Density-matrix conditions for a star with 5 arms in the extended Hubbard model

The six sites have one orbital each, and the five bonds are 1–2, 1–3, 1–4, 1–5 and 1–6. The Hamiltonian is H = −t Σ hᵢⱼ + U Σ nᵢ↑nᵢ↓ + V Σ (nᵢ − 1)(nⱼ − 1), where hᵢⱼ = Σσ (c†ᵢσ cⱼσ + h.c.) hops along a bond. Here t = 1, U = 6 and V = 2 on the bonds, so energies are in units of t.

We bound E₀, the lowest energy of this finite lattice model with six electrons and any spin, by minimizing ⟨H⟩ under conditions that every two-electron density matrix obeys. The dual solutions are verified in interval arithmetic.

Bounds are rounded outwards (lower ones down, upper ones up). Gaps, gains and their percentages come from the printed numbers, and those marked ≤ are rounded up.

The one-electron levels are ±2.236 and 0 (four times), so six free electrons leave an open shell, with four in the four orbitals at 0. The best determinant found, with Sᶻ = 2, gives E₀ ≤ −2.105 and a Lanczos vector of spin 2 over 400 determinants gives E₀ ≤ −2.265, a correlation energy of 0.160.

Averaged over spin rotations and the 120 permutations of the sites that preserve H, the one- and two-electron density matrices have 26 distinct entries, which fix ⟨H⟩ and are tied by ⟨Σnᵢ⟩ = 6 and ⟨c†c(Σnᵢ − 6)⟩ = 0. Condition D asks for ⟨A†A⟩ ≥ 0 for every combination A of products cc, which gives blocks of 21 singlet and 15 triplet pairs. Alone, it lets all 15 electron pairs take the ground state of two electrons with the one-body terms divided by 5, after the products of charges are expanded. That energy is at least −1.2488 for a singlet and −1.0899 for a triplet, so E₀ ≥ 10 + 15×(−1.2488) = −8.7320. This puts 5.30 electrons in one orbital.

Q does the same for c†c†, and G for c†c less a constant, with 36 charge and 36 spin operators. T1 and T2 ask for ⟨A†A + AA†⟩ ≥ 0 with A made of ccc or of c†cc, in which three-electron terms cancel; T2 has 216 spin-½ and 90 spin-3/2 operators. Symmetry splits the blocks further.

conditions | largest block | seconds | E₀ ≥ | gap/correlation energy
DQ | 9 | 0.03 | −2.652 | 242%
DG | 12 | 0.04 | −2.450 | 116%
DQG | 12 | 0.04 | −2.408 | 89%
DQG + T1 | 19 | 0.07 | −2.315 | 31%
DQG + T2 terms within a bond | 15 | 0.06 | −2.380 | 72%
DQG + T2 terms on any two sites | 30 | 0.1 | −2.325 | 38%
DQG + T1 + T2 | 60 | 0.3 | −2.277 | 7.5%

The optima found violate the missing conditions by these lowest eigenvalues, for A with a unit vector of coefficients over distinct products of spin orbitals.

optimum | Q (singlet, triplet) | G (charge, spin) | T1 (spin ½, 3/2) | T2 (spin ½, 3/2)
D | −1.7, −1.7 | −1.3, −11 | −1.8, −1.8 | −11, −11
DQ | imposed | −0.023, −0.29 | −0.14, −0.053 | −0.34, −0.35
DG | −0.088, ≥ 0 | imposed | −0.10, −0.024 | −0.12, −0.058
DQG | imposed | imposed | −0.025, −0.027 | −0.040, −0.055
DQG + T1 | imposed | imposed | imposed | −0.0087, ≥ 0

A most violated T2 operator at the DQG optimum has 0%, 86% and 14% of its weight on one, two and three sites. Of the 0.131 that T1 and T2 gain together, T1 alone brings 71% and T2 within bonds 21%. Taking one block out of DQG lowers its unrounded bound by 0.240 for G's spin block, 0.042 for D's singlets, 0.042 for Q's singlets and 0.025 for G's charge block, and by under 0.001 for D's triplets or Q's triplets. Some of the uncertified optimal moments compare with the symmetry-averaged trial state's as follows.

moment | DQ | DQG | all five | trial state
⟨n₁⟩ | 1.000 | 1.000 | 1.001 | 1.000
⟨n₁↑n₁↓⟩ | 0.104 | 0.139 | 0.145 | 0.145
⟨n₂↑n₂↓⟩ | 0.029 | 0.034 | 0.036 | 0.036
⟨h₁₂⟩ | 0.747 | 0.738 | 0.729 | 0.725
⟨S₁·S₂⟩ | −0.374 | −0.281 | −0.239 | −0.232
natural occupation 2 | 1.000 | 1.000 | 0.999 | 1.000
natural occupation 3 | 1.000 | 1.000 | 0.999 | 1.000
natural occupation 4 | 1.000 | 1.000 | 0.999 | 1.000
natural occupation 5 | 1.000 | 1.000 | 0.999 | 1.000

As the electron number N varies, the first three rungs give these lower bounds.

N | best determinant | trial spin | E₀ ≤ | DQ | DG | DQG | last gap/correlation energy
2 | −5.92207 | 0 | −5.93896 | −5.93897 | −5.93897 | −5.93897 | ≤0.06%
3 | −4.514 | 1/2 | −4.595 | −4.716 | −4.626 | −4.626 | 38%
4 | −3.452 | 0 | −3.673 | −4.068 | −3.792 | −3.792 | 54%
5 | −3.089 | 1/2 | −3.301 | −3.754 | −3.511 | −3.510 | 99%
6 | −2.105 | 2 | −2.265 | −2.652 | −2.450 | −2.408 | 89%
7 | 2.911 | 1/2 | 2.699 | 2.246 | 1.086 | 2.490 | 99%
8 | 8.548 | 0 | 8.327 | 7.932 | 5.743 | 8.208 | 54%